A ground-state bootstrap for a spin-½ chain with XXZ, XX and XZ terms

Each site n ∈ ℤ has a spin ½, with Pauli matrices Xₙ, Yₙ, Zₙ, and

H = Σₙ [−XₙXₙ₊₁Zₙ₊₂ + XₙXₙ₊₁ + XₙZₙ₊₁].

Without a trial state, bound ⟨XₙXₙ₊₁Zₙ₊₂⟩ and the energy per site, e, in every translation-invariant ground state.

Bounds are rounded outwards (lower ones down, upper ones up). Widths and percentages come from the printed bounds.

A ground state is stationary and no local operator A can lower its energy, so ⟨[H, A]⟩ = 0 and ⟨A†[H, A]⟩ ≥ 0. Here

[H, Xₙ] = 2i(Xₙ₋₁Yₙ − Xₙ₋₂Xₙ₋₁Yₙ),
[H, Yₙ] = 2i(−Xₙ₋₁Xₙ + Xₙ₋₁Zₙ + ZₙXₙ₊₁ + ZₙZₙ₊₁ + Xₙ₋₂Xₙ₋₁Xₙ − Xₙ₋₁ZₙZₙ₊₁ − ZₙXₙ₊₁Zₙ₊₂),
[H, Zₙ] = 2i(−Xₙ₋₁Yₙ − YₙXₙ₊₁ − YₙZₙ₊₁ + Xₙ₋₁YₙZₙ₊₁ + YₙXₙ₊₁Zₙ₊₂).

A semidefinite program over locally translation-invariant density matrices on four spins gives only ⟨XₙXₙ₊₁Zₙ₊₂⟩ ≥ −0.708. Each line adds one equation, or the real part of one inequality, rescaled and with its strings translated to the origin. It was picked for its gain and brevity, from up to 12 violated ones tried at that step. Its value at the previous optimum and the program's new bound follow.
- A = X₂ − iX₁Y₂: ⟨2X₁ − 2X₁X₂ − 4X₁Z₂ + 5X₁X₂Z₃⟩ ≥ 2 (was −3.54), and now ⟨XₙXₙ₊₁Zₙ₊₂⟩ ≥ −0.280.
- A = Z₁ + 2iY₁X₂ + Z₁X₂: ⟨10X₁ − 4Z₁ + 12X₁X₂ + X₁Z₂ + 4X₁X₃ − 2X₁Z₃ + 2X₁X₂X₃ − 11X₁X₂Z₃⟩ ≤ −4 (was 10.12), and now ⟨XₙXₙ₊₁Zₙ₊₂⟩ ≥ −0.220.
- A = 2X₂ − iX₁Y₂: ⟨4X₁ − 2X₁X₂ − 7X₁Z₂ + 8X₁X₂Z₃⟩ ≥ 4 (was 2.93), and now ⟨XₙXₙ₊₁Zₙ₊₂⟩ ≥ −0.153.
- A = Y₁Z₂: ⟨Z₁ − X₁Z₂ − X₁X₂Z₃ + X₁Z₂Z₃ − Y₁Y₂X₃ − Y₁Y₂Z₃ + X₁X₂X₃Z₄ + Y₁Y₂X₃Z₄⟩ = 0 (was 1.56), and now ⟨XₙXₙ₊₁Zₙ₊₂⟩ ≥ −0.107.

Starting afresh from ⟨XₙXₙ₊₁Zₙ₊₂⟩ ≤ 0.708:
- A = Y₁Y₂ + 2Z₁X₂ − 2iZ₁Y₂: ⟨2X₁ + 9X₁X₂ + 3X₁Z₂ + 2X₁Z₃ + 2X₁X₂X₃ + X₁X₂Z₃ − 2X₁X₂X₃Z₄⟩ ≤ 0 (was 0.71), and now ⟨XₙXₙ₊₁Zₙ₊₂⟩ ≤ 0.706.
- A = Y₁: ⟨X₁X₂ − X₁Z₂ − Z₁X₂ − Z₁Z₂ − X₁X₂X₃ + X₁Z₂Z₃ + Z₁X₂Z₃⟩ = 0 (was −0.49), and now ⟨XₙXₙ₊₁Zₙ₊₂⟩ ≤ 0.705.
- A = Y₁Z₂: ⟨Z₁ − X₁Z₂ − X₁X₂Z₃ + X₁Z₂Z₃ − Y₁Y₂X₃ − Y₁Y₂Z₃ + X₁X₂X₃Z₄ + Y₁Y₂X₃Z₄⟩ = 0 (was −0.75), and now ⟨XₙXₙ₊₁Zₙ₊₂⟩ ≤ 0.697.
- A = Y₁ − 2iZ₁X₂: ⟨4Z₁ − 10X₁X₂ − 2X₁Z₂ − 4X₁X₃ + 7X₁X₂Z₃⟩ ≥ 4 (was 3.12), and now ⟨XₙXₙ₊₁Zₙ₊₂⟩ ≤ 0.694.

Starting afresh from e ≤ 1.619:
- A = 2Y₂ + iZ₂ − 2iX₁Z₂: ⟨12X₁ + 12Z₁ − 18X₁X₂ − 25X₁Z₂ − 8X₁X₃ − 12X₁Z₃ + 4X₁X₂X₃ + 30X₁X₂Z₃ + 8X₁X₃Z₄ − 4X₁X₂X₃Z₄⟩ ≥ 8 (was −72.19), and now e ≤ 0.365.
- A = Y₁ − iZ₁ − iZ₁Z₂: ⟨4X₁ + 2Z₁ + 4X₁X₂ + 3X₁Z₂ − 5X₁X₂Z₃⟩ ≤ −2 (was 3.35), and now e ≤ 0.008.
- A = Y₁X₂ + iZ₁X₂ + Z₁Y₂: ⟨2X₁ − 3X₁X₂ − 2X₁Z₂ + X₁Z₃ + X₁X₂Z₃⟩ ≥ 0 (was −2.75), and now e ≤ −0.137.

The state may be averaged over complex conjugation and over the Pauli strings that commute with H, which settles many equations. With the remaining ones that fit the window (for single strings A within it), and the inequalities of all A on k adjacent spins, the bounds are as follows. Widths are those of e, relative to the estimate |e| ≈ 1.3513 from the trial state below.

spins | k | equations | ⟨XₙXₙ₊₁Zₙ₊₂⟩ | e | width / |e| | time
3 | 1 | 1 | −0.366 to 1 | −1.467 to 0.244 | 127% | 0.08 s
4 | 2 | 6 | 0.115 to 0.637 | −1.367 to −0.688 | 50% | 0.1 s
5 | 3 | 28 | 0.227 to 0.437 | −1.3517 to −1.059 | 22% | 2 s
6 | 3 | 121 | 0.243 to 0.392 | −1.3514 to −1.092 | 19% | 26 s

A matrix-product state of bond dimension 4 has ⟨XₙXₙ₊₁Zₙ₊₂⟩ = 0.2558 and proves e ≤ −1.3513. On five spins:

conditions | ⟨XₙXₙ₊₁Zₙ₊₂⟩
equations only | −0.554 to 0.550
equations, k = 1 | −0.302 to 0.550
equations, k = 2 | 0.162 to 0.513
equations, k = 3 | 0.227 to 0.437
e ≤ −1.3513 only | 0.232 to 0.281
equations, k = 3, e ≤ −1.3513 | 0.2549 to 0.2579

The interval from commutators, of width 0.210, is 4.3 times wider than the one from the trial energy, of width 0.049. On five spins positivity alone gives e ≥ −1.3527, and commutators raise that to −1.3517, closing about 71% of its gap to −1.3513. Without a trial state, the best bounds are 0.243 ≤ ⟨XₙXₙ₊₁Zₙ₊₂⟩ ≤ 0.392 and −1.3514 ≤ e ≤ −1.092. They come from the first table's row for six spins. The programs' certificates are not printed.